Effective mass along ∇x from the ground state's density, in a face-centred cubic lattice with space group Fd3̄m

In the infinite continuum, H = −∇² + (∇²√ρ)/√ρ has ground state √ρ, where

ρ = 1 − 0.35 C₁ + 0.1 C₂
C₁ = cos(2x + 2y) − cos(2x − 2y) + cyclic
C₂ = cos(3x + y + z) + cos(3x + y − z) + cos(3x − y + z) − cos(3x − y − z) + cyclic

For small k along ∇x the lowest band is φ|k|². Bound φ = m/m*, which is also a mean-field condensate's superfluid fraction at this density. “+ cyclic” adds the two images, under x → y → z → x, of all the terms before it in its sum.

Bounds and percentage ranges are rounded outwards (lower limits down, upper ones up). Percentages come from the printed numbers.

For periodic u, the state √ρ exp(iκ(x + u)) has energy κ²J, where J = ⟨ρ|∇(x + u)|²⟩ is a mean over the cell. The best u is exact to order κ², so φ = min J. Subdividing the cell proves 0.16 ≤ ρ ≤ 3.95, so φ ≥ 0.16. By Cauchy–Schwarz, any conserved current also gives a lower bound. A uniform one gives φ ≥ 1/⟨1/ρ⟩ ≥ 0.62, and straight streamlines (Leggett) the mean of each line's harmonic mean, φ ≥ 0.67. At fixed x, ρ averages to 1, so no u(x) improves on φ ≤ 1.

Any u has a residual r = ∇·ρ∇(x + u), and correcting it would lower J by exactly ⟨r (−∇·ρ∇)⁻¹ r⟩. Replacing ρ there by its extremes puts the minimum between J − R/0.16 and J − R/3.95, where R = ⟨r (−∇²)⁻¹ r⟩. These 23 waves are needed, with −∇²f = tf:

wave | t | mean square
f₁ = cos 2x sin 2y + cos 2x sin 2z | 8 | 1/2
f₂ = sin(3x + y) cos z + cos(3x − y) sin z | 11 | 1/2
f₃ = sin(x + 3y) cos z − cos(x − 3y) sin z + cos(x + y) sin 3z + sin(x − y) cos 3z | 11 | 1
f₄ = cos(x + y) sin z − sin(x − y) cos z | 3 | 1/2
f₅ = sin 2x cos 2y cos 2z | 12 | 1/8
f₆ = sin 4x | 16 | 1/2
f₇ = cos(3x + 3y) sin z + sin(3x − 3y) cos z + sin(3x + y) cos 3z − cos(3x − y) sin 3z | 19 | 1
f₈ = sin(x + 3y) cos 3z + cos(x − 3y) sin 3z | 19 | 1/2
f₉ = sin 4x sin 2y sin 2z | 24 | 1/8
f₁₀ = cos 2x cos 4y sin 2z + cos 2x sin 2y cos 4z | 24 | 1/4
f₁₁ = cos(5x + y) sin z − sin(5x − y) cos z | 27 | 1/2
f₁₂ = cos(3x + 3y) sin 3z − sin(3x − 3y) cos 3z | 27 | 1/2
f₁₃ = cos(x + 5y) sin z − sin(x − 5y) cos z + cos(x + y) sin 5z − sin(x − y) cos 5z | 27 | 1
f₁₄ = sin 4x cos 4y + sin 4x cos 4z | 32 | 1/2
f₁₅ = sin(5x + 3y) cos z − cos(5x − 3y) sin z + cos(5x + y) sin 3z + sin(5x − y) cos 3z | 35 | 1
f₁₆ = sin(3x + 5y) cos z + cos(3x − 5y) sin z + sin(3x + y) cos 5z + cos(3x − y) sin 5z | 35 | 1
f₁₇ = cos(x + 5y) sin 3z + sin(x − 5y) cos 3z + sin(x + 3y) cos 5z − cos(x − 3y) sin 5z | 35 | 1
f₁₈ = cos 4x sin 4y cos 2z + cos 4x cos 2y sin 4z | 36 | 1/4
f₁₉ = sin 2x sin 4y sin 4z | 36 | 1/8
f₂₀ = cos 6x sin 2y + cos 6x sin 2z | 40 | 1/2
f₂₁ = cos 2x sin 6y + cos 2x sin 6z | 40 | 1/2
f₂₂ = sin 6x cos 2y cos 2z | 44 | 1/8
f₂₃ = sin 2x cos 6y cos 2z + sin 2x cos 2y cos 6z | 44 | 1/4

∇x·∇C₁ = −4 f₁ and ∇x·∇C₂ = −6 f₂ − 2 f₃. So u = 0 has r = 1.4 f₁ − 0.6 f₂ − 0.2 f₃ and R = 1.4²×(1/2)/8 + 0.6²×(1/2)/11 + 0.2²×1/11 ≈ 0.1425, giving 0.10 ≤ φ ≤ 0.97, which gains nothing from below. Next vary u in f₁, f₂ and f₃.

−∇·(C₁∇f₁) = −4 f₁ − 8 f₆ − 24 f₉ + 12 f₁₀ + 8 f₁₄
−∇·(C₂∇f₁) = −4 f₂ + 4 f₇ + 8 f₈ + 12 f₁₁ + 12 f₁₂ + 6 f₁₃ + 8 f₁₅ + 8 f₁₆
−∇·(C₁∇f₂) = −(7/2) f₂ − (7/2) f₃ − 3 f₄ + (11/2) f₇ + 15 f₁₁ + (15/2) f₁₂ + (19/2) f₁₅
−∇·(C₂∇f₂) = −4 f₁ + 12 f₅ − 24 f₉ + 12 f₁₀ + 16 f₁₄ + 18 f₁₈ + 20 f₂₀ + 22 f₂₂
−∇·(C₁∇f₃) = −7 f₂ + (11/2) f₇ − 11 f₈ + 15 f₁₂ + (19/2) f₁₆ + (19/2) f₁₇
−∇·(C₂∇f₃) = −24 f₉ + 12 f₁₀ + 16 f₁₄ + 18 f₁₈ − 36 f₁₉ + 20 f₂₁ + 22 f₂₃

With coefficients c₁, c₂ and c₃, J = 1 − 1.4 c₁ + 0.6 c₂ + 0.4 c₃ + 4.7 c₁² − 0.4 c₁c₂ + 6.1125 c₂² + 2.45 c₂c₃ + 11 c₃². Near its minimum, u = 0.15 f₁ − 0.04 f₂ − 0.01 f₃ has J ≈ 0.882 and
r = −0.026 f₁ − 0.0265 f₂ − 0.041 f₃ + 0.042 f₄ + 0.048 f₅ − 0.42 f₆ − 0.15625 f₇ − 0.0815 f₈ − 1.38 f₉ + 0.69 f₁₀ − 0.39 f₁₁ − 0.3375 f₁₂ − 0.09 f₁₃ + 0.5 f₁₄ − 0.253 f₁₅ − 0.15325 f₁₆ − 0.03325 f₁₇ + 0.09 f₁₈ − 0.036 f₁₉ + 0.08 f₂₀ + 0.02 f₂₁ + 0.088 f₂₂ + 0.022 f₂₃.
Then R ≈ 0.03423 (its largest parts being 29% from f₉, 16% from f₆ and 14% from f₁₀), so 0.66 ≤ φ ≤ 0.88. The best u has the symmetry of ∇x·∇ρ, and all such waves up to a cutoff give:

symmetrized waves in u | J ≤ | φ ≥ | φ ≤ | width/(1 − φ) | time
4 with t ≤ 11 | 0.89 | 0.67 | 0.88 | 139% | 0.9 ms
9 with t ≤ 20 | 0.88 | 0.72 | 0.87 | 99% | 0.8 ms
20 with t ≤ 36 | 0.858 | 0.806 | 0.855 | 32% | 0.9 ms
46 with t ≤ 68 | 0.851 | 0.838 | 0.851 | 8.6% | 1 ms
102 with t ≤ 120 | 0.8492 | 0.8464 | 0.8491 | 1.8% | 7 ms
228 with t ≤ 211 | 0.84872 | 0.84833 | 0.84870 | 0.24% | 10 ms
507 with t ≤ 363 | 0.848647 | 0.848614 | 0.848646 | 0.021% | 28 ms

So 1.178347 ≤ m*/m ≤ 1.178393. Second order in ρ − 1 gives 1 − 0.1425, which is provably too high, by 5.8% to 5.9% of 1 − φ.

Changing the modulation gives:

ρ | second order | certified φ
1 − 0.175 C₁ + 0.05 C₂ | 0.964 | [0.965, 0.966]
1 + 0.1 C₂ | 0.980 | [0.978, 0.979]
1 − 0.35 C₁ | 0.878 | [0.876, 0.877]